Binary alloy on the quartz net, with V₁, V₂ and W

The infinite quartz net has sites (1,0,0), (0,1,1), (1,1,2), repeated with periods (2,0,0), (0,2,0) and (0,0,3), with metric R² = 2x² + 2xy + 2y² + z². Each site has an occupation n = 0 or 1, and H = Σ V nᵢnⱼ + Σ W nᵢnⱼnₖ, counting each pair once, with couplings labelled by symmetry class. A solute atom has n = 1, and a host atom n = 0. W acts on every image of the triangle (1,0,0), (−1,2,0), (0,1,1) (2 per site).

class | R² | example | pairs per site
1 | 3 | (1,0,0) to (0,1,1) | 2
2 | 6 | (1,0,0) to (1,1,2) | 2

Bound the least energy per site E₀ at each concentration θ from 0 to 1, for (V₁, V₂, W) = (12, 11, −2), (10, 3, 3) and (10, 7, 1).

With spatial averages θ = ⟨n⟩, P = ⟨nᵢnⱼ⟩ and T = ⟨nᵢnⱼnₖ⟩, the energy per site is E = 2V₁P₁ + 2V₂P₂ + 2WT. An inequality that holds in every state of a small cluster can be averaged over all the cluster's symmetry images. That makes it a linear constraint on these moments in any configuration, periodic or not. Below, a, b, c, … are the values on a cluster's sites, in order, and brackets give the classes of their pairs. Coexisting domains of two structures attain the chord between their points (θ, E). Kanamori's method proves a chord to be E₀ by writing E minus the chord as a sum of nonnegative terms.

For (12, 11, −2), E = 24P₁ + 22P₂ − 4T. A search of periodic cells suggests these structures, with moments (θ, P₁, P₂, T):
I: the pure host; (0, 0, 0, 0); E = 0
II: solute atoms only where x + y ≡ 0 mod 2 (3-site cell, space group C222); (1/3, 0, 0, 0); E = 0
III: solute atoms only where z ≡ 0, 1 mod 4 (12-site cell, space group P6₂22); (1/2, 1/4, 0, 1/4); E = 5
IV: host atoms only where x ≡ 0 mod 2 (3-site cell, space group C222); (2/3, 1/3, 1/3, 1/3); E = 14
V: the pure solute; (1, 1, 1, 1); E = 42

On the triangle a (1,0,0), b (−1,2,0), c (0,1,1) [ac, bc in class 1; abc in T], ⟨ac(1−b) + bc(1−a)⟩ = 2P₁ − 2T, so L₁ = P₁ − T ≥ 0.
Chord I–II is exact, as E = 4L₁ + 20P₁ + 22P₂ ≥ 0.
On the right triangle a (1,0,0), b (0,1,1), c (1,1,2) [ab, bc in class 1; ac in 2], the integer N = a+b+c has ⟨N⟩ = 3θ and ⟨N²⟩ = 3θ + 4P₁ + 2P₂, so (N−1)(N−2) ≥ 0 gives L₂ = 1 − 3θ + 2P₁ + P₂ ≥ 0.
Chord II–III is exact, as E − (30θ − 10) = 4L₁ + 10L₂ + 12P₂ ≥ 0.
On (1,0,0), (1,1,2) [in class 2], L₃ = ⟨(1−a)(1−b)⟩ = 1 − 2θ + P₂ ≥ 0.
Chord III–IV is exact, as E − (54θ − 22) = 4L₁ + 10L₂ + 12L₃ ≥ 0.
On (1,0,0), (0,1,1) [in class 1], L₄ = ⟨(1−a)(1−b)⟩ = 1 − 2θ + P₁ ≥ 0.
Chord IV–V is exact, as E − (84θ − 42) = 4L₁ + 22L₃ + 20L₄ ≥ 0.

The formation energies E − 42θ are −14 (II), −16 (III) and −14 (IV). A linear program at fixed θ also bounds E₀, starting from the range that the one-site moment leaves each term alone (Fréchet's inequalities). The table gives its bound at the θ of II, III and IV as larger clusters are admitted, and the worst gap there, relative to the 6 by which III beats a random arrangement with the same θ, which has E = 11.

θ | 1/3 | 1/2 | 2/3 | gap
each term alone (Fréchet) | −4/3 | −2 | 38/3 | 117%
plus L on ≤ 3 sites | 0 | 5 | 14 | 0

For (10, 3, 3), E = 20P₁ + 6P₂ + 6T. The candidates are:
I: θ = 0, E = 0
II: θ = 1/3, E = 0
VI: solute atoms only where z ≡ 0 mod 2 (6-site cell, space group P6₄22); (1/2, 0, 1/2, 0); E = 3
VII: host atoms only where x − y ≡ 0 mod 3 (9-site cell, space group P6₂22); (2/3, 1/3, 1/3, 0); E = 26/3
V: θ = 1, E = 32

Chord I–II is exact, as E = 20P₁ + 6P₂ + 6T ≥ 0.
Chord II–VI is exact, as E − (18θ − 6) = 6L₂ + 8P₁ + 6T ≥ 0.
Chord VI–VII is exact, as E − (34θ − 14) = 6L₂ + 8L₄ + 6T ≥ 0.
On the sites of L₁, L₅ = ⟨c(1−a)(1−b)⟩ = θ − 2P₁ + T ≥ 0.
Chord VII–V is exact, as E − (70θ − 38) = 6L₃ + 32L₄ + 6L₅ ≥ 0.
The formation energies E − 32θ are −32/3 (II), −13 (VI) and −38/3 (VII).

For (10, 7, 1), E = 20P₁ + 14P₂ + 2T. The candidates are:
I: θ = 0, E = 0
II: θ = 1/3, E = 0
III: θ = 1/2, E = 11/2
VII: θ = 2/3, E = 34/3
V: θ = 1, E = 36

Chord I–II is exact, as E = 20P₁ + 14P₂ + 2T ≥ 0.
On a (1,1,−1), b (1,0,0), c (1,2,0), d (0,1,1), e (2,1,1), f (1,1,2), add these lines, whose means follow the arrows:
  −(a + b + c + d + e + f) → −6θ
  bd + ce → 2P₁
  ad + ae + bf + cf → 4P₂
  abc + def → 2T
Over 2⁶ states the least sum is −2, so L₆ = 1 − 3θ + P₁ + 2P₂ + T ≥ 0.
Chord II–III is exact, as E − (33θ − 11) = 9L₂ + 2L₆ + P₂ ≥ 0.
Chord III–VII is exact, as E − (35θ − 12) = 9L₂ + L₃ + 2L₆ ≥ 0.
Chord VII–V is exact, as E − (74θ − 38) = 14L₃ + 24L₄ + 2L₅ ≥ 0.
The formation energies E − 36θ are −12 (II), −25/2 (III) and −38/3 (VII).

The searches whose results were kept took 0.8 s.